The saturation field of the spin-½ Heisenberg J₁–J₂ chain

Each site n ∈ ℤ has a spin Sₙ of length ½ (ħ = 1), and

H = H₀ − h Sᶻ_total, with H₀ = Σₙ [−Sₙ·Sₙ₊₁ + 0.5 Sₙ·Sₙ₊₂].

Bracket h_sat, the least h at which the polarized state is a ground state.

Bounds and percentage ranges are rounded outwards (lower ends down, upper ends up), sometimes with a tiny safety margin. Excesses come from the printed numbers.

The polarized state has ⟨H₀⟩ = −1/4 + 0.5 × 1/4 = −0.125 per site. A magnon (one spin lowered by a step) of momentum k costs h + T(k), with T(k) = 0.5 − cos k + 0.5 cos 2k.

With u = cos k, h + T = h + u² − u. This is h at k = 0 and h + 2 at k = π. Over all k, the largest root in h occurs at cos k = 1/2. Below it a magnon lowers the energy, so h_sat ≥ h₁ = 0.25, where h + T = (u − 0.5)².

For each spin let ν = ½ − Sᶻ and β = S⁺. Then, summing the quadratic form over sites, H = const + β†(h + T)β + V, with

V = Σₙ [−νₙνₙ₊₁ + 0.5 νₙνₙ₊₂].

At h = 0.25, with |A|² = A†A, β†(h + T)β = Σₙ [(1/4) |S⁺ₙ − S⁺ₙ₊₁ + S⁺ₙ₊₂|²]. Magnons attract through νₙνₙ₊₁, so h₁ might not suffice.

N magnons that change H₀ by E prove h_sat ≥ −E/N. On Bloch sums of the magnon pairs S₁S₂, S₁S₄, S₁S₆ and S₁S₈ with momentum π, H₀ changes by [[−0.5, 0.5, 0, 0], [0.5, 1, 0.5, 0], [0, 0.5, 1, 0.5], [0, 0, 0.5, 1]], with lowest level at most −0.6664, so h_sat ≥ 0.3332, above h₁. Each row below limits the span from the first magnon to the last, in sites, which cramps the larger N.

N | greatest span | states | momentum | mean span | h_sat ≥ | above h₁?
2 | 48 | 48 | π | 1.2 | 0.3333 | yes
3 | 24 | 276 | 0.69π | 11.6 | 0.3016 | yes
4 | 16 | 560 | 0 | 10.1 | 0.3287 | yes
5 | 12 | 495 | 0.2π | 9.3 | 0.2796 | yes
6 | 12 | 792 | π | 10.2 | 0.2723 | yes

The two magnons favour S₁S₂ (89%), S₁S₄ (9.9%) and S₁S₆ (1.1%).

From above, H is the sum of the translates of

K = −(1/2) (S₁·S₂ + S₂·S₃) + (1/2) S₁·S₃ − h[(1/3) (Sᶻ₁ + Sᶻ₂ + Sᶻ₃)],

whose polarized state lies below all its states with 1, 2 and 3 magnons beyond h ≈ 0.75000, 0.375 and 0.000, so h_sat ≤ 0.75001. Longer runs of sites, and added terms that cancel between translates, give these upper bounds:

cluster | equal shares | best terms added | excess over 0.3333 | time
S₁S₂S₃ | 0.75001 | 0.50001 | 50% | 0.03 s
S₁…S₄ | 0.541 | 0.50001 | 50% | 0.04 s
S₁…S₅ | 0.481 | 0.391 | 17% | 0.06 s
S₁…S₆ | 0.519 | 0.391 | 17% | 0.09 s
S₁…S₇ | 0.504 | 0.354 | 6.2% | 0.2 s
S₁…S₈ | 0.496 | 0.354 | 6.2% | 2 s

So 0.3333 ≤ h_sat ≤ 0.354, which exceeds h₁ by 33.3 to 41.6%. The lower bound comes from the row with N = 2 and greatest span 48, and the upper from the row S₁…S₇, by separate certificates that are not printed.

With coupling g on Sₙ·Sₙ₊₂, and 2, 3 and 4 magnons kept within spans of only 32, 16 and 10 sites, which can understate or hide their binding:

g | h₁ | reached at | from 2 to 4 magnons | best upper bound on S₁…S₇
0.75 | 2/3 | cos k = 1/3 | 0.7857 (N = 2) | 0.8257
1 | 1.125 | cos k = 1/4 | 1.2499 (N = 2) | 1.3091
1.5 | 25/12 | cos k = 1/6 | 2.1999 (N = 2) | 2.2906
2 | 3.0625 | cos k = 1/8 | 3.1666 (N = 2) | 3.2808